A sum of squares for a cluster–Ising model on an infinite two-leg ladder

Each site has a spin ½ with Pauli matrices X, Y, Z, and a string is a product of these. H is the sum of h over all shifts of the site numbers by multiples of 2. Enclose the ground-state energy per cell, e₀, for
  (a) h = −Z₁X₃Z₄Z₅ − Z₂Z₃X₄Z₆ + 2Z₁Z₂ + 3Z₁Z₃ + 3Z₂Z₄
  (b) h = −Z₁X₃Z₄Z₅ − Z₂Z₃X₄Z₆ − Y₁Y₂ − 2Y₁Y₃ − Y₂Y₄
  (c) h = −Z₁X₃Z₄Z₅ − Z₂Z₃X₄Z₆ + Y₁Y₂ + 2Y₁Y₃ + 2Y₂Y₄

Bounds are rounded outwards (lower ones down, upper ones up). Unless stated otherwise, percentages come from the rounded numbers as printed.

(a) Giving each term its own lowest eigenvalue, e₀ ≥ −10. The aim is to write the energy as a constant plus squares A†A, whose means cannot be negative. H is unchanged by shifts. Average the ground state over them, and write ≃ between operators that then have equal means. In A†A, two strings with real coefficients leave a cross term only if they commute, and a relative factor i reverses that. Take
  A₁ = 3Z₂Z₄ − 9Z₃Z₄ + 2iZ₁Y₃Z₅ − 6Z₁Z₄
    A₁†A₁ = 130 − 54Z₂Z₃ − 36Z₁Z₂ − 36Z₁X₃Z₄Z₅ + 108Z₁Z₃
  A₂ = 6Z₄Z₆ − iZ₂Z₃Y₄ + 3Z₂Z₆ + 3Z₃Z₆
    A₂†A₂ = 55 − 12Z₂Z₃X₄Z₆ + 36Z₂Z₄ + 36Z₃Z₄ + 18Z₂Z₃ ≃ 55 − 12Z₂Z₃X₄Z₆ + 36Z₂Z₄ + 36Z₁Z₂ + 18Z₂Z₃
Let W = A₁†A₁ + 3A₂†A₂, and compare it with the energy term by term:
operator | coefficient in W | in 36h
Z₁X₃Z₄Z₅ | −36 | −36
Z₂Z₃X₄Z₆ | 3·(−12) = −36 | −36
Z₁Z₂ | −36 + 3·36 = 72 | 72
Z₁Z₃ | 108 | 108
Z₂Z₄ | 3·36 = 108 | 108
Z₂Z₃ | −54 + 3·18 = 0 | 0
1 | 130 + 3·55 = 295 | 0
So 36h ≃ W − 295. As ⟨W⟩ ≥ 0, e₀ ≥ −295/36 ≥ −8.1945.

For an upper bound, take these blocks side by side (unnormalized, with Z = 1 on ↑), repeated every four sites:
  |↓↑⟩ on sites 3 and 5, with ⟨Z₃⟩ = ⟨Z₃Z₅⟩ = −1, ⟨Z₅⟩ = 1, ⟨X₃Z₅⟩ = ⟨Z₃X₅⟩ = 0
  |↑↓⟩ on sites 4 and 6, with ⟨Z₄⟩ = 1, ⟨Z₆⟩ = ⟨Z₄Z₆⟩ = −1, ⟨X₄Z₆⟩ = ⟨Z₄X₆⟩ = 0
A term's mean is the product of its parts' means in the blocks. The terms of h and of its shift by 2 give e₀ ≤ [2·(−1) + 3·(−1) + 3·(−1) + 2·(−1) + 3·(−1) + 3·(−1)]/2 = −8.

Hence −8.1945 ≤ e₀ ≤ −8, a gap of 2.4% of the trial energy's depth below the spectrum's mean (at 0). A ring of 12 sites gives −8.125 (uncertified). Of the unrounded lower bound's slack in that ring, in shares rounded to add up, the squares in turn hold 59%, 41%.

(b) Term by term, e₀ ≥ −6. Average as before. Take
  A₁ = 6 − 2Z₁X₃Z₄Z₅ − 2Y₄Y₆ − 3Y₅Y₆ − Y₅Y₇
    A₁² = 54 − 24Z₁X₃Z₄Z₅ − 24Y₄Y₆ − 36Y₅Y₆ − 12Y₅Y₇ + 12Y₄Y₅ + 4Y₄Y₅Y₆Y₇ + 6Y₆Y₇ ≃ 54 − 24Z₁X₃Z₄Z₅ − 24Y₂Y₄ − 36Y₁Y₂ − 12Y₁Y₃ + 18Y₂Y₃ + 4Y₂Y₃Y₄Y₅
  A₂ = 9 − 4Z₂Z₃X₄Z₆ − 6Y₃Y₅ − 3Y₄Y₅
    A₂² = 142 − 72Z₂Z₃X₄Z₆ − 108Y₃Y₅ − 54Y₄Y₅ + 36Y₃Y₄ ≃ 142 − 72Z₂Z₃X₄Z₆ − 108Y₁Y₃ − 54Y₂Y₃ + 36Y₁Y₂
Let W = 3A₁² + A₂²:
operator | in W | in 72h
Z₁X₃Z₄Z₅ | 3·(−24) = −72 | −72
Z₂Z₃X₄Z₆ | −72 | −72
Y₁Y₂ | 3·(−36) + 36 = −72 | −72
Y₁Y₃ | 3·(−12) − 108 = −144 | −144
Y₂Y₄ | 3·(−24) = −72 | −72
Y₂Y₃ | 3·18 − 54 = 0 | 0
Y₂Y₃Y₄Y₅ | 3·4 = 12 | 0
1 | 3·54 + 142 = 304 | 0
So 72h ≃ W − 304 − 12Y₂Y₃Y₄Y₅. As ⟨W⟩ ≥ 0 and no string's mean exceeds 1 in size, e₀ ≥ (−304 − 12)/72 = −79/18 ≥ −4.3889.

For an upper bound, take the state, repeated every two sites:
  |↑↑⟩ + i|↑↓⟩ + i|↓↑⟩ − |↓↓⟩ on sites 1 and 2, with ⟨Y₁⟩ = ⟨Y₂⟩ = ⟨Y₁Y₂⟩ = 1, ⟨Z₁⟩ = ⟨Z₂⟩ = ⟨X₁Z₂⟩ = ⟨Z₁X₂⟩ = 0
This gives ⟨h⟩ = −1 − 2 − 1 = −4.

Hence −4.3889 ≤ e₀ ≤ −4, a gap of 9.7% of the trial energy's depth below the spectrum's mean (at 0). A ring of 12 sites gives −4.127. The squares hold 40%, 58%, and the leftover terms 2%.

(c) Term by term, e₀ ≥ −7. Average as before. Take
  A₁ = 10 − 4Z₁X₃Z₄Z₅ + 9Y₄Y₆ + 6Y₅Y₆ + 5Y₄Y₅
    A₁² = 258 − 80Z₁X₃Z₄Z₅ + 240Y₄Y₆ + 210Y₅Y₆ + 208Y₄Y₅ + 40Z₁X₃X₄X₅ ≃ 258 − 80Z₁X₃Z₄Z₅ + 240Y₂Y₄ + 210Y₁Y₂ + 208Y₂Y₃ + 40Z₁X₃X₄X₅
  A₂ = 10 − 3Z₂Z₃X₄Z₆ + 6Y₃Y₅ − 4Y₄Y₅
    A₂² = 161 − 60Z₂Z₃X₄Z₆ + 120Y₃Y₅ − 80Y₄Y₅ − 48Y₃Y₄ ≃ 161 − 60Z₂Z₃X₄Z₆ + 120Y₁Y₃ − 80Y₂Y₃ − 48Y₁Y₂
  A₃ = Y₄ − Y₅ + iZ₁X₃Z₄X₅ − iZ₁X₃X₄Z₅
    A₃†A₃ = 4 − 4Y₄Y₅ − 4Z₁X₃X₄X₅ − 4Z₁X₃Z₄Z₅ ≃ 4 − 4Y₂Y₃ − 4Z₁X₃X₄X₅ − 4Z₁X₃Z₄Z₅
Let W = A₁² + 2A₂² + 10A₃†A₃:
operator | in W | in 120h
Z₁X₃Z₄Z₅ | −80 + 10·(−4) = −120 | −120
Z₂Z₃X₄Z₆ | 2·(−60) = −120 | −120
Y₁Y₂ | 210 + 2·(−48) = 114 | 120
Y₁Y₃ | 2·120 = 240 | 240
Y₂Y₄ | 240 | 240
Y₂Y₃ | 208 + 2·(−80) + 10·(−4) = 8 | 0
Z₁X₃X₄X₅ | 40 + 10·(−4) = 0 | 0
1 | 258 + 2·161 + 10·4 = 620 | 0
So 120h ≃ W − 620 + 6Y₁Y₂ − 8Y₂Y₃. Thus e₀ ≥ (−620 − 6 − 8)/120 = −317/60 ≥ −5.2834.

For an upper bound, take these blocks side by side, repeated every four sites:
  |↑↑⟩ + i|↑↓⟩ − i|↓↑⟩ + |↓↓⟩ on sites 1 and 3, with ⟨Y₁⟩ = ⟨Y₁Y₃⟩ = −1, ⟨Z₁⟩ = ⟨Z₃⟩ = ⟨X₁Z₃⟩ = ⟨Z₁X₃⟩ = 0, ⟨Y₃⟩ = 1
  |↑↑⟩ + i|↑↓⟩ − i|↓↑⟩ + |↓↓⟩ on sites 4 and 6, with ⟨Y₄⟩ = ⟨Y₄Y₆⟩ = −1, ⟨Z₄⟩ = ⟨Z₆⟩ = ⟨X₄Z₆⟩ = ⟨Z₄X₆⟩ = 0, ⟨Y₆⟩ = 1
The terms of h and of its shift by 2 give e₀ ≤ [−1 + 2·(−1) + 2·(−1) − 1 + 2·(−1) + 2·(−1)]/2 = −5.

Hence −5.2834 ≤ e₀ ≤ −5, a gap of 5.7% of the trial energy's depth below the spectrum's mean (at 0). A ring of 12 sites gives −5.101. The squares hold 41%, 55%, 3%, and the leftover terms 1%.